Sums of squares for a spin-½ chain of period two with YXY, XZ and ZZ terms

Each cell n ∈ ℤ has two spins ½, with Pauli matrices (Xₙ, Yₙ, Zₙ) and (X′ₙ, Y′ₙ, Z′ₙ), and

H = Σₙ [YₙX′ₙYₙ₊₁ + 0.5 X′ₙZₙ₊₁ − 0.75 ZₙZ′ₙ].

Bound the ground-state energy per cell, e, by writing H as a constant plus squares.

Bounds are rounded outwards (lower ones down, upper ones up), but values after ≈ are rounded to the nearest. Gaps come from the printed numbers.

Term by term, e ≥ −2.25. Anticommuting terms do better: (Y₁X′₁Y₂ − 0.75Z₂Z′₂)² = 1.5625, which leaves 0.5X′₁Z₂, so e ≥ −1.25 − 0.5 = −1.75.

A square A†A has a nonnegative mean, and a Pauli string's lies in [−1, 1]. Write ≃ for equality once summed over translates.
A = 6 − 5Z₂Z′₂ + 4Y₁X′₁Y₂ has A†A = 77 − 60Z₂Z′₂ + 48Y₁X′₁Y₂ ≃ 77 − 60Z₁Z′₁ + 48Y₁X′₁Y₂.
B = 6 + 5X′₁Z₂ + 4Y₁X′₁Y₂ has B†B = 77 + 60X′₁Z₂ + 48Y₁X′₁Y₂.
The summand of H is then ≃ (1/80) A†A + (1/120) B†B − 77/48, so e ≥ −77/48 ≈ −1.6042.

A better choice:
C = 10Y₂ + X₁Y′₁ + 7Y₁X′₁ − 7iX₂Z′₂ + 2Y₁Z₂ has C†C = 203 + 14Z₁Z′₁ + 28X′₁Z₂ − 140Z₂Z′₂ + 20X₁Y′₁Y₂ + 140Y₁X′₁Y₂ + 28Y₁Y₂Z′₂ ≃ 203 − 126Z₁Z′₁ + 28X′₁Z₂ + 20X₁Y′₁Y₂ + 140Y₁X′₁Y₂ + 28Y₁Y₂Z′₂.
D = 6 − Z₂Z′₂ + 3X′₂Z₃ + 3X′₁Z′₂ + 4Y₂X′₂Y₃ has D†D = 71 − 6X′₁Z₂ − 12Z₂Z′₂ + 36X′₂Z₃ + 36X′₁Z′₂ − 8X₂Y′₂Y₃ + 48Y₂X′₂Y₃ ≃ 71 − 12Z₁Z′₁ + 30X′₁Z₂ + 36X′₁Z′₂ − 8X₁Y′₁Y₂ + 48Y₁X′₁Y₂.
E = 4 + 9X′₁Z₂ − 3Z₂Z′₂ − 6iY₁X₂ − 6X′₁Z′₂ + Y₁X′₁Y₂ has E†E = 179 + 96X′₁Z₂ − 132Z₂Z′₂ − 102X′₁Z′₂ + 116Y₁X′₁Y₂ − 48Y₁Y₂Z′₂ ≃ 179 − 132Z₁Z′₁ + 96X′₁Z₂ − 102X′₁Z′₂ + 116Y₁X′₁Y₂ − 48Y₁Y₂Z′₂.
F = 6 − 4Z₂Z′₂ + 2iY₁X₂ + 5Y₁X′₁Y₂ has F†F = 81 + 20X′₁Z₂ − 48Z₂Z′₂ + 60Y₁X′₁Y₂ + 16Y₁Y₂Z′₂ ≃ 81 − 48Z₁Z′₁ + 20X′₁Z₂ + 60Y₁X′₁Y₂ + 16Y₁Y₂Z′₂.
The summand of H is then ≃ 0.00209 C†C + 0.0061 D†D + 0.00214 E†E + 0.0027 F†F − 1.45913 − 0.00138 Z₁Z′₁ − 0.00096 X′₁Z₂ − 0.00132 X′₁Z′₂ + 0.007 X₁Y′₁Y₂ + 0.00436 Y₁X′₁Y₂ + 0.001 Y₁Y₂Z′₂, so e ≥ −1.47515, after subtracting the sizes of the leftover strings.

Matrix-product states of bond dimension χ give e ≤ −1.308 (χ = 2), −1.373 (χ = 4) and −1.379 (χ = 8 to 32). From its unrounded means, the best has ⟨C†C⟩ = 7.2, ⟨D†D⟩ = 8.7, ⟨E†E⟩ = 4.4 and ⟨F†F⟩ = 2.9. With their weights these contribute 0.015 + 0.053 + 0.009 + 0.008 = 0.085 to its excess of about 0.096 over −1.47515, and the leftover strings the rest. The best product state found has −1.085, which puts the correlation energy at about 0.294. Gaps to −1.379 below are fractions of that.

A semidefinite program finds the best squares built from all strings, of limited length, in a window of sites (ordered 1, 1′, 2, …), with leftover terms of H bounded by their size:

most factors | most sites spanned | window | strings | e ≥ | gap | time
1 | 1 | 4 | 13 | −2.25 | 296% | 0.01 s
1 | 1 | 12 | 37 | −2.25 | 296% | 0.01 s
2 | 2 | 4 | 40 | −1.529 | 51% | 0.02 s
2 | 2 | 10 | 112 | −1.492 | 38% | 0.03 s
2 | 3 | 6 | 100 | −1.458 | 27% | 0.03 s
3 | 3 | 4 | 112 | −1.519 | 48% | 0.03 s
3 | 3 | 6 | 208 | −1.433 | 18% | 0.05 s
2 | 3 | 10 | 184 | −1.452 | 25% | 0.04 s
3 | 3 | 8 | 304 | −1.419 | 14% | 0.09 s
3 | 3 | 12 | 496 | −1.417 | 13% | 0.1 s
3 | 4 | 6 | 397 | −1.433 | 18% | 0.09 s
4 | 4 | 6 | 640 | −1.433 | 18% | 0.2 s
4 | 4 | 8 | 1024 | −1.403 | 8.2% | 0.5 s

So −1.403 ≤ e ≤ −1.379. The lower bound comes from the row (4, 4, 8), by a separate certificate that is not printed.

uncertified mean | best row's optimum | trial state
YₙX′ₙYₙ₊₁ | −0.689 | −0.703
X′ₙZₙ₊₁ | −0.403 | −0.371
ZₙZ′ₙ | 0.682 | 0.656
X′ₙZ′ₙ₊₁ | −0.433 | −0.371
XₙY′ₙYₙ₊₁ | −0.495 | −0.477
YₙYₙ₊₁Z′ₙ₊₁ | 0.230 | 0.184